The one-dimensional soft-Coulomb model of [Be–H–He]³⁺

Four electrons on a continuous line repel by w(r) = 1/√(r² + 1), in atomic units. Fixed nuclei of charges 4, 1 and 2 at x = −4, 0 and 4 attract each with v(x) = −4/√((x + 4)² + 1) − 1/√(x² + 1) − 2/√((x − 4)² + 1). E is the lowest singlet, and E′ the second singlet. Nuclear repulsion is not included.

Bounds, including those on v, orbital energies and Onsager's cost, are rounded outwards (lower ones down, upper ones up). Gaps and the percentage recovered come from the printed numbers.

Cutting the line at ±13 with Neumann conditions can only lower E, and v ≥ −0.636 outside. With one, two, three or four electrons out there, their repulsion dropped and the rest bounded as below, the energy is at least −8.618 − 0.636 = −9.254, −6.621 − 2 × 0.636 = −7.893, −3.711 − 3 × 0.636 = −5.619 or −4 × 0.636 = −2.544. So a lower bound for |x| < 13 holds on the whole line, up to −9.254.

At the nuclei, v(−4) = −4 − 1/√17 − 2/√65 = −4.491, v(0) = −4/√17 − 1 − 2/√17 = −2.455 and v(4) = −4/√65 − 1/√17 − 2 = −2.739. Inside the cuts, orbitals 1 to 6 have energies of at least −3.711, −2.560, −2.269, −2.153, −1.818, −1.557. Dropping w gives E ≥ −2 × 3.711 − 2 × 2.560 = −12.542.

Onsager: w is positive definite, so the four electrons with countercharges 1.9, 0.6 and 0.9 at −4, 0 and 4 have energy ≥ 0, self-terms included. In place of their repulsion, v becomes −2.1/√((x + 4)² + 1) − 0.4/√(x² + 1) − 1.1/√((x − 4)² + 1), at a cost of ½(4 + 1.9² + 0.6² + 0.9²)w(0) + 1.68w(4) + 1.71w(8) ≤ 5.010. The new levels inside the cuts give E ≥ −2 × 1.808 − 2 × 1.153 − 5.010 = −10.932, recovering 65% of w's effect (about 2.49).

A preliminary trial state gives E ≤ −10.04. Bazley's inequality w ≥ P[P(w + c)⁻¹P]⁻¹P − c holds for any projection P and shift c > 0. If P keeps the orbital products with energy under the cutoff −10.04 + 6c, all others stay at or above −10.04, and a finite matrix gives the bound. Projected singly, the pairs in the orbitals (1,1,2,2), even or odd under exchange, would trade means for harmonic means:
pair | number | ⟨w⟩ | 1/⟨1/(w + 0.15)⟩ − 0.15
(1,1) even | 1 | 0.813 | 0.776
(1,2) odd | 3 | 0.623 − 0.081 ≈ 0.542 | 0.499
(1,2) even | 1 | 0.623 + 0.081 ≈ 0.704 | 0.632
(2,2) even | 1 | 0.594 | 0.502
First order is about −12.542 + 0.813 + 3 × 0.542 + 0.704 + 0.594 ≈ −8.805. The cutoff −9.14 keeps 160 singlets and gives −10.065. The best trial state's main configurations in the first eight orbitals have these uncertified weights.
orbitals | energy | in that matrix's lowest state | in the best trial state
(1,1,2,3) | −2 × 3.711 − 2.560 − 2.269 = −12.251 | 0.3851 | 0.3767
(1,1,3,3) | −2 × 3.711 − 2 × 2.269 = −11.960 | 0.3363 | 0.3417
(1,1,3,4) | −2 × 3.711 − 2.269 − 2.153 = −11.844 | 0.1269 | 0.1282
(1,1,4,4) | −2 × 3.711 − 2 × 2.153 = −11.728 | 0.0627 | 0.0632
(1,1,2,4) | −2 × 3.711 − 2.560 − 2.153 = −12.135 | 0.0341 | 0.0332
(1,1,4,5) | −2 × 3.711 − 2.153 − 1.818 = −11.393 | 0.0141 | 0.0142
(1,1,3,6) | −2 × 3.711 − 2.269 − 1.557 = −11.248 | 0.0119 | 0.0119
all others | – | 0.0289 | 0.0309

Rayleigh–Ritz with walls at ±13 gives upper bounds, and gaps are relative to w's effect, 2.49.
c | cutoff | Neumann states | lower | upper | gap | time
0.15 | −9.14 | 160 | −10.065 | −10.052 | 0.52% | 0.18 s
0.3 | −8.24 | 386 | −10.0594 | −10.0536 | 0.23% | 0.34 s
0.5 | −7.04 | 1029 | −10.0566 | −10.0542 | 0.096% | 1.3 s
At the fixed cutoff −8.24, c = 0.015 gives −10.0627, c = 0.15 gives −10.0607, c = 0.3 gives −10.0594 and c = 0.33 gives only the omitted states' −8.24 − 6 × 0.33 = −10.22. Altogether −10.0566 ≤ E ≤ −10.0542.

The same method encloses the other state.
state | bound without w (inside the cuts) | main orbitals and weight | lower | upper | minus E
second singlet | −12.251 | (1,1,3,3), 59% | −9.8961 | −9.8932 | [0.1581, 0.1634]

Moving the three nuclei gives:
spacings | nuclear repulsion | that plus E | E′ − E
3, 3 | 6w(3) + 8w(6) = 3.2126 | [−7.5753, −7.5702] | [0.2456, 0.2571]
3.5, 3.5 | 6w(3.5) + 8w(7) = 2.7797 | [−7.5975, −7.5919] | [0.1894, 0.2017]
4, 4 | 6w(4) + 8w(8) = 2.44749 | [−7.6092, −7.6067] | [0.1581, 0.1634]
4.5, 4.5 | 6w(4.5) + 8w(9) = 2.1850 | [−7.6216, −7.6156] | [0.1292, 0.1421]
5.5, 5.5 | 6w(5.5) + 8w(11) = 1.7976 | [−7.6343, −7.6274] | [0.0896, 0.1040]
The total falls at each step outwards.